11 + 10 unequal charges on the sphere S² with the Coulomb repulsion 1/r

21 classical particles lie on the unit sphere in ℝ³: 11 of kind A with charge q = 1 and 10 of kind B with charge q = 4. A pair at chord distance r has the energy qq′ times 1/r. Enclose the lowest total energy E₀.

Bounds are rounded outwards (lower ones down, upper ones up). Unless stated otherwise, gaps come from the printed bounds, and shares of the gap are rounded so that they add up.

With t = x·y = 1 − r²/2, two unit charges have f(t) = 1/(2 − 2t)^(1/2). The zonal polynomials of S² are P₁ = t, P₂ = (3t² − 1)/2, P₃ = (5t³ − 3t)/2, P₄ = (35t⁴ − 30t² + 3)/8, … By the addition theorem, Σ_ij z_i z_j P_k(t_ij) ≥ 0 for any weights z.

First take z = q. Then any h = Σ c_k P_k ≤ f with c₁, c₂, … ≥ 0 gives E₀ ≥ [2601c₀ − 171h(1)]/2, as Σq = 51 and Σq² = 171. That is the Delsarte–Yudin problem for M = 289/19 ≈ 15.211 equal particles. If their low multipoles vanished, a particle's partners would have Σ t^j = M⟨t^j⟩ − 1, with the uniform average ⟨t^j⟩, that is −1, 4.0702, −1, 2.0421, −1, 1.1729, … The best h of degree m touches f at the nodes t of their Gauss or Radau rule, with weights w, and proves 85.5 Σ w f. The table uses the unrounded t and w.
m | t (w) | f(t) | lower bound
1 | −0.070 (14.21) | 0.6835 | 830
2 | −1 (3.49), 0.232 (10.72) | 0.5000, 0.8071 | 888.9
3 | −0.620 (6.85), 0.442 (7.36) | 0.5555, 0.9463 | 920.8
4 | −1 (1.46), −0.383 (6.86), 0.522 (5.9) | 0.5000, 0.6013, 1.023 | 930.6
5 | −0.832 (3.19), −0.208 (5.86), 0.557 (5.16) | 0.5224, 0.6433, 1.063 | 933.78

A single h touches f at the same t for all pairs, whatever their charges. Instead give pairs of the kinds a and b their own h_ab = c_ab + Σ G_k[a, b] P_k ≤ f. If the matrices G_k are positive semidefinite, each multipole term T_k = ½ Σ_ij q_i q_j G_k[a_i, a_j] P_k(t_ij) is nonnegative, and E is a constant plus Σ_pairs qq′(f − h_ab) + Σ T_k. A certificate of degree 4, checked in interval arithmetic, is
h_AA = 0.8515 + 0.6393 P₁ + 0.4282 P₂ + 0.277 P₃ + 0.1365 P₄
h_AB = 0.84788 + 0.5821 P₁ + 0.3512 P₂ + 0.1835 P₃ + 0.0665 P₄
h_BB = 0.83349 + 0.5301 P₁ + 0.2881 P₂ + 0.1239 P₃ + 0.0324 P₄
The G_k pass an exact positivity test, with determinants 5.3×10⁻⁵, 2.3×10⁻⁵, 0.00065, 3.5×10⁻⁷. The constant is qq′c_ab for each pair, less ½q² Σ_k G_k[a, a] for each particle:
E₀ ≥ 55 × 0.8515 + 440 × 0.84788 + 720 × 0.83349 − 5.5 × 1.481 − 80 × 0.9745 = 933.907.

Semidefinite programs give the best certificates. The middle columns are the dual optimum's nearest shell with at least 0.05 partners, as t (partners), and are uncertified.
degree | A around A | A around B | B around B | lower bound | seconds
1 | 0.026 (10) | −0.035 (11) | −0.1 (9) | 830 | 0.05
2 | 0.367 (8.48) | 0.283 (7.97) | 0.188 (6.91) | 889.8 | 0.07
4 | 0.719 (5.95) | 0.594 (3.62) | 0.444 (4.3) | 933.93 | 0.2
6 | 0.829 (2.7) | 0.66 (3.37) | 0.453 (3.89) | 939.98 | 0.2
8 | 0.843 (1.06) | 0.683 (3.86) | 0.453 (3.38) | 940.865 | 0.3
13 | 0.838 (0.66) | 0.69 (3.94) | 0.476 (2.76) | 941.333 | 0.4
22 | 0.837 (0.67) | 0.69 (3.93) | 0.477 (2.75) | 941.342 | 0.98

The best of 800 numerical descents (point group C1) has its nearest pairs in these ranges (up to four in a row).
pairs | t (partners) | energy of all such pairs
A around A | 0.87 to 0.8 (1.09), 0.73 (0.18), 0.64 (0.18), 0.46 to 0.45 (0.36) | 45.234
A around B | 0.73 to 0.67 (3.2), 0.6 to 0.56 (0.3), 0.35 to 0.18 (1), 0.04 to −0.11 (1.5) | 367.564
B around B | 0.51 to 0.45 (3), 0.18 (0.2), 0.11 to 0.09 (0.4), 0.01 to −0.06 (1.6) | 528.910
So 941.342 ≤ E₀ ≤ 941.708. Relative to the correlation energy (the 273.3 saved over random positions), the gap is 2.9% with a single h of degree 5, and with matrices 41% at degree 1, 19% at 2, 2.8% at 4, 0.63% at 6, 0.31% at 8, 0.14% at 13 and 0.13% at 22.

From unrounded values, the last gap comes from f − h on AB pairs (24%), f − h on AA pairs (11%), T₆ (9%), f − h on BB pairs (8%) and other terms, each no larger (48% in all). In the degree-22 certificate, the top eigenvectors of G₁, G₂, …, times the charges, weight a B 3.46, 2.97, 2.37, 1.71, 1.01, 0.28, −0.44, −1.11 times as much as an A, against the charge ratio 4.